Which of P, Q, G, T1 and T2 are needed: 9 electrons in 7 orbitals of the radical [O]CO with its O3–H6 bond stretched to 1.30 Å

The radical CH₃O₂ (SMILES [O]CO, with its heavy atoms numbered from the left), with its O3–H6 bond stretched from 0.97 to 1.30 Å. Its heavy atoms lie in the xy plane. Bond lengths in Å: C–O3 1.40. We keep 9 electrons in 7 atom-centred combinations of ROHF/cc-pVDZ orbitals of the doublet, and freeze the other 16. They are 1 = sp(C→O3), 2 = sp(O3→C), 3 = p(O1), 4 = pz(O3), 5 = sp(O3→H6), 6 = s(H6), 7 = pz(O1).

H = Σ h_pq E_pq + ½ Σ (pq|rs)(E_pq E_rs − δ_qr E_ps), where E_pq = a_p†a_q + b_p†b_q, and a and b annihilate up and down electrons. Our bounds are for this finite model, defined by these rounded integrals, with h_pq = h_qp, (pq|rs) = (qp|rs) = (rs|pq) and all others zero. Repulsion integrals under 3 were replaced by their mean field. All energies are in millihartree.
h11 = −3630, h22 = −4932, h33 = −3487, h44 = −4319, h55 = −4627, h66 = −2928, h77 = −3389, h12 = −525, h13 = −83, h15 = −101, h16 = −42, h23 = −10, h25 = −228, h26 = −94, h35 = −16, h36 = −11, h47 = 48, h56 = −191
(11|11) = 779, (11|22) = 543, (11|33) = 355, (11|44) = 422, (11|55) = 417, (11|66) = 264, (11|77) = 355, (22|22) = 1054, (22|33) = 257, (22|44) = 773, (22|55) = 801, (22|66) = 357, (22|77) = 256, (33|33) = 796, (33|44) = 228, (33|55) = 235, (33|66) = 222, (33|77) = 683, (44|44) = 764, (44|55) = 733, (44|66) = 359, (44|77) = 229, (55|55) = 916, (55|66) = 439, (55|77) = 232, (66|66) = 731, (66|77) = 210, (77|77) = 722
(12|12) = 18, (13|13) = 5, (14|14) = 8, (15|15) = 6, (24|24) = 77, (25|25) = 76, (26|26) = 3, (37|37) = 37, (45|45) = 55, (46|46) = 4, (56|56) = 13
(11|12) = 33, (11|13) = −18, (11|15) = −12, (11|16) = −15, (11|23) = −4, (11|25) = 10, (11|26) = 10, (11|35) = 4, (11|36) = 3, (11|47) = −4, (22|12) = 18, (22|13) = −15, (22|15) = 9, (22|16) = −6, (22|23) = 6, (22|25) = 17, (22|26) = 18, (22|36) = 3, (22|47) = −6, (22|56) = −30, (33|13) = −3, (33|15) = 4, (33|23) = 10, (33|25) = 14, (33|26) = 4, (33|36) = −10, (33|47) = −3, (33|56) = 4, (44|13) = −9, (44|15) = 13, (44|23) = 5, (44|25) = 5, (44|26) = 12, (44|47) = −5, (44|56) = −22, (55|12) = −6, (55|13) = −8, (55|15) = 21, (55|23) = 6, (55|25) = 36, (55|26) = 12, (55|47) = −3, (55|56) = −17, (66|12) = 4, (66|15) = 17, (66|23) = 3, (66|25) = 24, (66|26) = −3, (66|56) = 18, (77|13) = −4, (77|23) = 8, (77|25) = 11, (77|26) = 4, (77|36) = −8, (77|47) = −3, (77|56) = 3
(12|13) = −3, (12|25) = 4, (12|56) = 3, (14|24) = 8, (14|45) = 5, (16|25) = 3, (24|45) = 22, (25|26) = −6, (25|56) = 7

We want the energy E of the lowest doublet to within 0.4. In which order should the standard conditions be added, and which make others redundant? The variational 2-RDM (two-electron reduced density matrix) lower bound, or bootstrap, is a semidefinite program. Its unknowns are the one- and two-body moments (expectation values), and it minimizes ⟨H⟩ under conditions that the true state meets. The moments that it finds, the minimizer, need not be those of any state. They can be taken real, and averaged over spin rotations and the changes of orbitals' signs that leave H unchanged. For an open shell, averaging over rotations makes the program smaller but the bound weaker. They obey the sum rules ⟨N⟩ = 9, ⟨E_pq N⟩ = 9⟨E_pq⟩ and ⟨S²⟩ = ¾. The usual conditions are ⟨O†O⟩ ≥ 0 for every O that removes two electrons (the P condition), adds two (Q) or moves one (G), and each splits into a singlet and a triplet block by the spin of O. We start with G alone. We leave aside doublet T2, which is by far the largest block. At each step we try several further conditions, and keep the cheapest that meets the target, or else the cheapest that gains at least nine tenths as much as the best.

For orbital 1, say, α1 = a1†a1, β1 = b1†b1, α1′ = 1 − α1, n1 = E11, m1 = 2 − n1, q1 = n1 − 1, S1 is its spin, and s1 projects on single occupation. A configuration lists the number of electrons in each orbital. The upper bound comes from a trial state, here the lowest doublet eigenvector, at −21790.545. Its main configurations, with their weights rounded down, are 1122111 29.5%, 0222111 21.5%, 1122201 17.2%, 0222201 9.6%, 2022111 4.9%, 2022201 3.8%. Numbers are computed in floating point unless they are called proved. Proved bounds are rounded outwards. Unproved energies and gains can be off by 1 in their last digit, as we round them so that they add up. Working uses the printed numbers, an expectation value given without working uses the unrounded moments, and a 0 may be a small number rounded.

Step 1. G alone gives −21832.606, which leaves a gap of 42.061. We show a few of the moments, rounded, in units of 10⁻³. We mostly pick ones that differ a lot from the trial state's, or that a test below depends on.
moment | meaning | trial state | minimizer
m3 | holes in p(O1) | 66 | 367
m4 | holes in pz(O3) | 5 | 144
q7 | excess electrons in pz(O1) | 4 | 407
s7 | pz(O1) singly occupied | 996 | 828
S4·S7 | spin correlation of pz(O3) and pz(O1) | 0 | −137
E52² | a pair from sp(O3→C) to sp(O3→H6) | −5 | −78
E73² | a pair from p(O1) to pz(O1) | 0 | −313
Against the trial state, the minimizer changes the terms of H that move no electrons by −45.30. Among the others, it saves most on moving a pair from p(O1) to pz(O1) (−11.57), then a pair from sp(O3→C) to sp(O3→H6) (−5.58), then a pair from pz(O3) to sp(O3→H6) (−5.44).

To find the numbered tests, we scan thousands of simple inequalities at the minimizer, and pick a few that it breaks, favouring short ones with a large estimated gain.

(1) This tests a diagonal element of Q on pz(O1), with u = a7†b7†.
⟨u†u⟩ = ⟨α7′β7′⟩ = ⟨1 − α7 − β7 + α7β7⟩ = 1000 − 703 − 703 + 289 = −117, which is impossible. The trial state gives 0.

Erdahl's T1 condition is ⟨O†O + OO†⟩ ≥ 0 for any sum O of products of three annihilators. The three-body terms cancel. T2 is like T1, but for products of a creator followed by two annihilators. Doublet or quartet limits O to that spin.
A condition's cost is its number of Lagrange multipliers: one for an equation or inequality, and r(r + 1)/2 for each spin block with r rows, which makes 3724 for P, Q and G. Its least eigenvalue is that of its matrix at the current minimizer, in the moments' units, with a row for each distinct product of operators. Its gain is the rise in the bound when we add it and solve again.
condition | cost | least eigenvalue | gain
singlet P | 406 | −65 | 4.587
triplet P | 231 | 2.3 | 0.000
singlet Q | 406 | −310 | 35.926
triplet Q | 231 | −26 | 2.790
doublet T1 | 6328 | −295 | 35.146
quartet T1 | 630 | −17 | 2.022
quartet T2 | 10878 | −85 | 18.154
We keep singlet Q, and the gap falls to 6.135.

Step 2. The unit is now 10⁻⁴.
moment | meaning | trial state | minimizer
q7 | excess electrons in pz(O1) | 42 | 289
s7 | pz(O1) singly occupied | 9958 | 9710
m4q7 | holes in pz(O3) times excess electrons in pz(O1) | 42 | 183
S6·S7 | spin correlation of s(H6) and pz(O1) | −1 | 109
E13 | an electron from p(O1) to sp(C→O3) | 2769 | 2885

(2) This tests the spins and occupations of pz(O3) and pz(O1) with the Q operators u = a4†b7† and v = b4†a7†.
⟨u†u⟩ = ⟨α4′β7′⟩ = ⟨α4′ − α4′β7⟩ = 66 − 48 = 18
⟨v†v⟩ = ⟨β4′α7′⟩ = ⟨β4′ − β4′α7⟩ = 66 − 48 = 18
⟨u†v⟩ = ⟨−a4†b7†b4a7⟩ = −61
For O = u + v, ⟨O†O⟩ = 18 + 18 + 2(−61) = −86, which is impossible. The trial state gives 4.9.

(3) This tests a diagonal element of T2 on sp(O3→H6), s(H6) and pz(O1), with u = a7†a5a6, writing (u,v) for ⟨u†v + vu†⟩.
(u,u) = ⟨α5α6α7′ + α5′α6′α7⟩ = ⟨α7 + α5α6 − α5α7 − α6α7⟩ = 5145 + 44 − 3277 − 1958 = −46, which is impossible. The trial state gives 21.4.

condition | cost | least eigenvalue | gain
singlet P | 406 | −110 | 1.057
triplet P | 231 | −6.0 | 0.041
triplet Q | 231 | −45 | 1.508
doublet T1 | 6328 | −119 | 3.425
quartet T1 | 630 | −23 | 0.620
quartet T2 | 10878 | −87 | 3.262
We keep doublet T1, and the gap falls to 2.710.

Step 3.
moment | meaning | trial state | minimizer
q6 | excess electrons in s(H6) | −2581 | −2552
S2·S7 | spin correlation of sp(O3→C) and pz(O1) | −13 | −79
S3·S7 | spin correlation of p(O1) and pz(O1) | 22 | 103
S5·S6 | spin correlation of sp(O3→H6) and s(H6) | −4507 | −4512
E13 | an electron from p(O1) to sp(C→O3) | 2769 | 2836

(4) This tests the amplitude for moving two electrons from sp(C→O3) and sp(O3→C) to sp(O3→H6) and s(H6) with the Q operators u = b5†b6† and v = b1†b2†.
⟨u†u⟩ = ⟨β5′β6′⟩ = ⟨1 − β5 − β6 + β5β6⟩ = 10000 − 6326 − 3724 + 51 = 1
⟨v†v⟩ = ⟨β1′β2′⟩ = ⟨1 − β1 − β2 + β1β2⟩ = 10000 − 3881 − 6454 + 347 = 12
⟨u†v⟩ = ⟨b5†b6†b2b1⟩ = 8
For O = 2u − v, ⟨O†O⟩ = 4(1) + 12 − 4(8) = −16, which is impossible. The trial state gives 14.2.

(5) This tests the amplitude for moving an electron from p(O1) to sp(O3→H6) with the T2 operators u = b5†a5a6, v = b5†a3a6 and w = b2†a2a6.
(u,u) = ⟨α5β5′α6 + α5′β5α6′⟩ = ⟨β5 − α5β5 + α5α6 − β5α6⟩ = 6326 − 3311 + 51 − 3059 = 7
(v,v) = ⟨α3β5′α6 + α3′β5α6′⟩ = ⟨α6 + α3′β5 − α3′α6 − β5α6⟩ = 3724 + 228 − 175 − 3059 = 718
(w,w) = ⟨α2β2′α6 + α2′β2α6′⟩ = ⟨β2 − α2β2 + α2α6 − β2α6⟩ = 6454 − 3820 + 2453 − 2544 = 2543
(u,v) = ⟨−a5†a3β5 + a5†a3α6⟩ = −(−166) + (−234) = −68
(u,w) = ⟨−a2†b5†b2a5⟩ = 80
(v,w) = ⟨−a2†b5†b2a3⟩ = 28
For O = 20u + 2v − w, (O,O) = 400(7) + 4(718) + 2543 + 80(−68) − 40(80) − 4(28) = −537, which is impossible. The trial state gives 1829.

condition | cost | least eigenvalue | gain
singlet P | 406 | 4.7 | 0.000
triplet P | 231 | 13 | 0.000
triplet Q | 231 | −14 | 0.596
quartet T1 | 630 | −2.8 | 0.019
quartet T2 | 10878 | −19 | 1.227
The last addition has cut the gain of singlet P from 1.057 to 0.000. We keep quartet T2, and the gap falls to 1.483.

Step 4.
moment | meaning | trial state | minimizer
s7 | pz(O1) singly occupied | 9958 | 9864
m3q7 | holes in p(O1) times excess electrons in pz(O1) | 10 | 98
S1·S7 | spin correlation of sp(C→O3) and pz(O1) | −8 | −68
E13 | an electron from p(O1) to sp(C→O3) | 2769 | 2812
E73E17 | electrons from p(O1) to pz(O1) and from pz(O1) to sp(C→O3) | −1302 | −1057
Against the trial state, the minimizer changes the terms of H that move no electrons by −2.03. Among the others, it saves most on moving an electron from p(O1) to sp(C→O3) (−1.17), then an electron from pz(O3) to pz(O1) (−0.42).

(6) This tests the amplitude for moving an electron from p(O1) to sp(C→O3) with the Q operators u = b3†b7†, v = b1†b7† and w = b6†b7†.
⟨u†u⟩ = ⟨β3′β7′⟩ = ⟨β3′ − β3′β7⟩ = 188
⟨v†v⟩ = ⟨β1′β7′⟩ = ⟨1 − β1 − β7 + β1β7⟩ = 3005
⟨w†w⟩ = ⟨β6′β7′⟩ = ⟨1 − β6 − β7 + β6β7⟩ = 3098
⟨u†v⟩ = ⟨−b1†b3 + b1†b3β7⟩ = −753
⟨u†w⟩ = ⟨−b6†b3 + b6†b3β7⟩ = −184
⟨v†w⟩ = ⟨−b6†b1 + b6†b1β7⟩ = 97
For O = 20u + 5v + w, ⟨O†O⟩ = 400(188) + 25(3005) + 3098 + 200(−753) + 40(−184) + 10(97) = −3567, which is impossible. The trial state gives 1176.

condition | cost | least eigenvalue | gain
singlet P | 406 | −1.3 | 0.010
triplet P | 231 | 6.8 | 0.000
triplet Q | 231 | −9.3 | 0.257
quartet T1 | 630 | −1.0 | 0.003
We keep triplet Q, and the gap falls to 1.226.

In one more step we solve with 3 conditions, but the one that we would keep narrows the gap by under 1%. We stop without it.

The bound falls short of the target.

T2′ extends T2 by letting each of its two squares add its own single annihilators, on any of the same orbitals, to O.
We are left with singlet G, triplet G, singlet Q, doublet T1, quartet T2 and triplet Q, which cost 20293 and leave 1.226. For comparison, P, Q and G leave 3.506, and all nine blocks leave 1.220. Adding all of T2′ to those, at a cost of 74781, would leave 0.080.

For the member of the multiplet with Sz = S, which S₊ annihilates, instead of the average over rotations, P, Q and G alone would cost 10675 and leave an energy gap of 2.822.

For the conditions that we kept, the Lagrange multipliers write H as a constant plus terms with nonnegative expectation values (a sum-of-squares certificate, too long to print). Rounding them and the trial state, checking in exact arithmetic and rounding the result outwards proves −21791.772 ≤ E ≤ −21790.545.
Evaluating the certificate in the trial state shows where the remaining gap is, rounded so as to add up: 0.544 in singlet G, 0.013 in triplet G, 0.153 in singlet Q, 0.153 in doublet T1, 0.246 in quartet T2 and 0.117 in triplet Q.